Magnetization steps of spins 1/2 on a polyhedron of 22 triangles and 3 quadrilaterals

All 16 sites have spin s = 1/2. H = Σ J Sᵢ·Sⱼ over 39 bonds:
J = 1 on the path 1–2–…–16, 1–3, 1–6, 1–10, 2–4, 2–10, 3–5, 3–6, 4–11, 4–13, 4–16, 5–15, 5–16, 6–8, 6–15, 7–9, 7–10, 8–14, 8–15, 9–14, 10–12, 11–13, 12–14, 13–16, 14–16
Bound the lowest energy E(S) of each total spin. With M the total Sᶻ, which M are provably the ground state's in H − hM?

Bounds on E(S) are rounded outwards (lower ones down, upper ones up). Gaps, steps and percentages come from the printed numbers.

The polarized state has E(8) = 39×0.25 = 9.75. A magnon Σ uᵢS⁻ᵢ lowers this by ε if εuᵢ = Σⱼ J sⱼ(uᵢ − uⱼ). Here Σⱼ J sⱼ is 2 on {1,2,7,9,11,12}, 2.5 on {3,5,8,13,15,16} and 3 on {4,6,10,14}, which leads to ε(ε − 5/2)³(ε − 4)(ε³ − (15/2)ε² + 17ε − 11)(ε⁴ − 10ε³ + 35ε² − (395/8)ε + 181/8)² = 0. The largest ε is 4. Magnons are bosons whose hard cores and SᶻSᶻ repulsion (J > 0) only raise the energy, so E(8 − k) ≥ 9.75 − 4k, and ε is the saturation field. A mode with this ε has u = 1 on {1,2,3,5,7,8,9,11,12,13,15,16} and −3 on {4,6,10,14}.

For S = 4, split H − 3M into solvable pieces, whose minima add up to a lower bound. S(A) sums the spins on the sites A, and a ⊗ b → c gives the sizes of two spins and of their sum. M′ is a piece's own M:
  0.6 S₃·S₅ − 0.6M′ is least at 1/2 ⊗ 1/2 → 0: 0.6×(−0.75) − 0.6×0 = −0.45; likewise S₈·S₁₅ and S₁₃·S₁₆
  0.2 S₄·S(2,11) − 0.3M′ is least at 1/2 ⊗ 1 → 1/2: 0.2×(−1) − 0.3×(1/2) = −0.35; likewise S₆·S(1,7) and S₁₄·S(9,12)
  0.2 S₄·S(2,3,5,11,13,16) is least at 1/2 ⊗ 3 → 5/2: 0.2×(−2) = −0.4; likewise S₆·S(1,3,5,7,8,15) and S₁₄·S(8,9,12,13,15,16)
  0.4 S₁₀·S(1,2,7,9,11,12) − 0.3M′ is least at 1/2 ⊗ 3 → 5/2: 0.4×(−2) − 0.3×(5/2) = −1.55
  0.2 S(1,2,3)² − 0.6M′ is least at spin 1/2: 0.2×0.75 − 0.6×(1/2) = −0.15; likewise S(7,8,9)² and S(11,12,13)²
  0.3 S(1,2,10)² − 0.9M′ is least at spin 1/2: 0.3×0.75 − 0.9×(1/2) = −0.225; likewise S(7,9,10)² and S(10,11,12)²
  0.3 S(1,3,6)² − 0.9M′ is least at spin 1/2: 0.3×0.75 − 0.9×(1/2) = −0.225; likewise S(2,3,4)², S(4,11,13)², S(6,7,8)², S(8,9,14)² and S(12,13,14)²
  0.1 S(3,4,5)² is least at spin 1/2: 0.1×0.75 = 0.075; likewise S(3,5,6)², S(4,13,16)², S(6,8,15)², S(8,14,15)² and S(13,14,16)²
  0.3 S(4,5,16)² − 0.9M′ is least at spin 1/2: 0.3×0.75 − 0.9×(1/2) = −0.225; likewise S(5,6,15)² and S(14,15,16)²
  0.2 S(5,15,16)² − 0.6M′ is least at spin 1/2: 0.2×0.75 − 0.6×(1/2) = −0.15
Bonds in several pieces get their full J: 0.6 + 0.4 = 1 on 1–2, 1–3, 1–10, 5–15; 0.6 + 2×0.2 = 1 on 1–6, 3–4, 3–5, 4–5 (and bonds equivalent by symmetry). The pieces' fields total 2×0.9 + 0.6 + 2×0.3 = 3 on 1, 2, 7, 9, 11, 12; 2×0.9 + 2×0.6 = 3 on 3, 5, 8, 13, 15, 16; 3×0.9 + 0.3 = 3 on 4, 6, 10, 14. Subtract the squares' s(s+1) terms, 11.25. The sum is −3×0.45 − 3×0.35 − 3×0.4 − 1.55 − 3×0.15 − 3×0.225 − 6×0.225 + 6×0.075 − 3×0.225 − 0.15 − 11.25 = −19.25, so at M = S, E(S) ≥ −19.25 + 3S.

A moment bound minimizes ⟨H⟩ requiring only ⟨O†O⟩ ≥ 0 for spin polynomials O of a given degree, and that S² acts as S(S+1) in the moments used. From degree 2 it also uses two facts about a sector's lowest state: ⟨[H, Sᵢ·Sⱼ×Sₖ]⟩ = 0, and ⟨[O, [H, O]]⟩ ≥ 0 for O = Σ c Sᵢ·Sⱼ. At S = 4 the sizes are 26 (<0.1 s) and 978 (4 s) moments. Certified bounds on E(S), with the pieces retuned for each S:
S | multiplets | magnons ≥ | pieces ≥ | degree 1 ≥ | degree 2 ≥ | trial ≤
7 | 15 | 5.750 | 5.428 | −4.751 | 5.656 | 5.750
6 | 104 | 1.750 | 1.106 | −7.785 | 1.753 | 1.948
5 | 440 | −2.250 | −3.216 | −9.659 | −1.694 | −1.523
4 | 1260 | −6.250 | −7.182 | −11.063 | −4.478 | −4.388
3 | 2548 | −10.250 | −9.750 | −12.072 | −6.195 | −5.772
2 | 3640 | −14.250 | −10.584 | −12.741 | −7.442 | −6.885
1 | 3432 | −18.250 | −10.750 | −13.101 | −8.227 | −7.809
0 | 1430 | −22.250 | −10.750 | −13.122 | −8.459 | −8.031

Relative to the spectrum's width, about 9.75 + 8.031 = 17.781, the worst gaps to the trial energies are 80% for magnons (at S = 0), 22% for pieces (at S = 3), 59% for degree 1 (at S = 7) and 3.1% for degree 2 (at S = 2).

M = S is lowest wherever its trial energy − hS is below the lower bound − hS′ of every other spin S′. That proves these steps below saturation:
  M = 4 between h = −4.388 + 6.195 = 1.807 and −1.694 + 4.388 = 2.694
  M = 5 between h = −1.523 + 4.478 = 2.955 and 1.753 + 1.523 = 3.276
  M = 6 between h = 1.948 + 1.694 = 3.642 and 5.75 − 1.948 = 3.802
  M = 7 between h = 5.75 − 1.753 = 3.997 and 9.75 − 5.75 = 4
The widest of these, at 1/2 of the full M, spans 22% of the saturation field. The table leaves M = 0, 1, 2 and 3 undecided.